Charge transfer with four strictly correlated electrons on 9 sites of a square lattice

A finite lattice model has four electrons, at most one per site. The sites are A (2,0), B (3,0), C (0,1), D (1,1), E (3,1), F (4,1), G (1,2), H (2,2), J (3,2):

      A B
  C D   E F
    G H J

The Coulomb pair energy 60/r is rounded to w = 60, 42, 30, 27, 21, 20, 19, 15 at squared distances r² = 1, 2, 4, 5, 8, 9, 10, 16. For 0 ≤ x ≤ 0.75 the mean occupations are ρ = A 0.35, B 0.5, C 0.55, D 0.45, E x, F 0.6, G 0.75 − x, H 0.35, J 0.45. A plan is a mixture of configurations (lists of occupied sites) with these means, and V(x) is the least mean repulsion of any plan.

The pair energies are
   B  C  D  E  F  G  H  J
A 60 27 42 42 27 27 30 27
B    19 27 60 42 21 27 30
C       60 20 15 42 27 19
D          30 20 60 42 27
E             60 27 42 60
F                19 27 42
G                   60 30
H                      60

Lower bounds. For a potential u on the sites, let c be the least of repulsion minus summed u over the 126 configurations. Averaging over a plan gives V(x) ≥ c + Σ u_i ρ_i(x), a line of slope u_E − u_G. Each u below is optimal at the stated x, and a configuration that attains c is in brackets.
1. At x = 0, u = (2, 0, 6, 40, 27, 3, 39, 35, 9) has c = 157 − 50 = 107 (ACFG) and Σuρ = 69.35 − 12x, so V ≥ 176.35 − 12x.
2. At x = 0.75, u = (16, 25, 0, 30, 67, 21, 8, 16, 25) has c = 191 − 104 = 87 (ACEF) and Σuρ = 67.05 + 59x, so V ≥ 154.05 + 59x.
3. Lines 1 and 2 cross at x ≈ 0.31, where u = (8, 11, 0, 29, 41, 6, 8, 11, 14) has c = 185 − 57 = 128 (ACEG) and Σuρ = 41.1 + 33x, so V ≥ 169.1 + 33x.
4. Lines 1 and 3 cross at x ≈ 0.16, where u = (4, 2, 0, 34, 29, 1, 13, 9, 7) has c = 185 − 46 = 139 (ACEG) and Σuρ = 34.35 + 16x, so V ≥ 173.35 + 16x.
5. Lines 2 and 3 cross at x ≈ 0.58, where u = (16, 23, 0, 30, 61, 17, 8, 14, 21) has c = 191 − 94 = 97 (ACEF) and Σuρ = 61.15 + 53x, so V ≥ 158.15 + 53x.
6. Lines 1 and 4 cross at x ≈ 0.11, where u = (2, 0, 0, 34, 27, 3, 15, 11, 9) has c = 157 − 20 = 137 (ACFG) and Σuρ = 36.95 + 12x, so V ≥ 173.95 + 12x.
7. Lines 3 and 4 cross at x = 0.25, where u = (4, 3, 0, 33, 37, 2, 12, 15, 14) has c = 185 − 53 = 132 (ACEG) and Σuρ = 39.5 + 25x, so V ≥ 171.5 + 25x.
8. Lines 3 and 5 cross at x ≈ 0.55, where u = (8, 12, 0, 28, 41, 6, 7, 10, 13) has c = 185 − 56 = 129 (ACEG) and Σuρ = 39.6 + 34x, so V ≥ 168.6 + 34x.
9. Lines 2 and 5 cross at x ≈ 0.68, where u = (16, 23, 0, 30, 63, 19, 8, 16, 23) has c = 191 − 98 = 93 (ACEF) and Σuρ = 63.95 + 55x, so V ≥ 156.95 + 55x.
10. Lines 4 and 7 cross at x ≈ 0.21, where u = (4, 2, 0, 34, 36, 1, 13, 16, 14) has c = 185 − 53 = 132 (ACEG) and Σuρ = 39.95 + 23x, so V ≥ 171.95 + 23x.

Upper bounds. At both ends, and wherever the highest line changes, a plan attains it:
x = 0: 0.3 BDGJ + 0.25 ACFH + 0.1 ACFG + 0.1 BCGJ + 0.1 BDFG + 0.1 CFGH + 0.05 DFGJ costs 0.3·195 + 0.25·153 + 0.1·157 + 0.1·161 + 0.1·189 + 0.1·190 + 0.05·198 = 176.35.
Lines 1 and 6, x = 2.4/24 = 0.1: 0.35 ACFH + 0.2 BCGJ + 0.2 BDGJ + 0.1 BDFG + 0.1 DEFG + 0.05 DFGJ costs 0.35·153 + 0.2·161 + 0.2·195 + 0.1·189 + 0.1·216 + 0.05·198 = 175.15.
Lines 6 and 4, x = 0.6/4 = 0.15: 0.3 ACFH + 0.25 BCGJ + 0.15 BDGJ + 0.15 DEFG + 0.05 ADFJ + 0.05 BDFG + 0.05 BDFH costs 0.3·153 + 0.25·161 + 0.15·195 + 0.15·216 + 0.05·185 + 0.05·189 + 0.05·185 = 175.75.
Lines 4 and 10, x = 1.4/7 = 0.2: 0.3 BCGJ + 0.2 ACFH + 0.15 BDFH + 0.15 DEFG + 0.1 ADFJ + 0.05 ACEG + 0.05 BDGJ costs 0.3·161 + 0.2·153 + 0.15·185 + 0.15·216 + 0.1·185 + 0.05·185 + 0.05·195 = 176.55.
Lines 10 and 7, x = 0.45/2 = 0.225: 0.325 BCGJ + 0.175 BDFH + 0.15 ACFH + 0.15 DEFG + 0.125 ADFJ + 0.05 ACEG + 0.025 ACEH costs 0.325·161 + 0.175·185 + 0.15·153 + 0.15·216 + 0.125·185 + 0.05·185 + 0.025·188 = 177.125.
Lines 7 and 3, x = 2.4/8 = 0.3: 0.25 BCGJ + 0.25 BDFH + 0.2 ADFJ + 0.15 CEFG + 0.1 ACEH + 0.05 ACEG costs 0.25·161 + 0.25·185 + 0.2·185 + 0.15·183 + 0.1·188 + 0.05·185 = 179.
Lines 3 and 8, x = 0.5: 0.4 BDFJ + 0.3 ACEH + 0.15 CEFG + 0.05 ACEG + 0.05 BCGJ + 0.05 BDFH costs 0.4·188 + 0.3·188 + 0.15·183 + 0.05·185 + 0.05·161 + 0.05·185 = 185.6.
Lines 8 and 5, x = 10.45/19 = 0.55: 0.45 BDFJ + 0.35 ACEH + 0.15 CEFG + 0.05 BCEG costs 0.45·188 + 0.35·188 + 0.15·183 + 0.05·189 = 187.3.
Lines 5 and 9, x = 1.2/2 = 0.6: 0.4 BDFJ + 0.25 ACEH + 0.15 CEFG + 0.1 BCEH + 0.05 ACEJ + 0.05 ADEF costs 0.4·188 + 0.25·188 + 0.15·183 + 0.1·195 + 0.05·195 + 0.05·221 = 189.95.
Lines 9 and 2, x = 2.9/4 = 0.725: 0.275 BDFJ + 0.225 BCEH + 0.175 ACEJ + 0.175 ADEF + 0.125 CEFH + 0.025 CEFG costs 0.275·188 + 0.225·195 + 0.175·195 + 0.175·221 + 0.125·191 + 0.025·183 = 196.825.
x = 0.75: 0.25 BDFJ + 0.2 BCEH + 0.15 ACEJ + 0.15 ADEF + 0.15 CEFH + 0.05 ACEF + 0.05 BDEJ costs 0.25·188 + 0.2·195 + 0.15·195 + 0.15·221 + 0.15·191 + 0.05·191 + 0.05·234 = 198.3.
Mixing neighbouring plans attains it in between, so V is exact throughout. Its greatest sag below its end-to-end chord is 6.13, and relative to that the largest gap was 112% with 2 lines, 25% with 3, 10% with 4, 6.5% with 5 or 6, 2.7% with 7 or 8 and 0.63% with 9.

At a kink two potentials are optimal, so their difference stops a combination of counts n from fluctuating:
x | slope | in every optimal plan
0.1 | −12 → 12 | 4n(GH) + n(CD) = 5
0.15 | 12 → 16 | 2n(ABE) + n(CD) = 3
0.2 | 16 → 23 | n(EHJ) = 1
0.225 | 23 → 25 | 2n(BEF) + n(ACJ) = 4
0.3 | 25 → 33 | 3n(B) + 2n(AEF) + n(CJ) = 5
0.5 | 33 → 34 | 2n(B) + n(ACEF) = 3
0.55 | 34 → 53 | 12n(E) + 3n(BF) − 4n(H) − 6n(D) − 7n(G) − 8n(C) = 0, and also n(DE) = 1
0.6 | 53 → 55 | n(EFHJ) = 2
0.725 | 55 → 59 | 2n(E) + n(BFJ) = 3
For any bias b between −12 and 12, V(x) − bx is least at x = 0.1.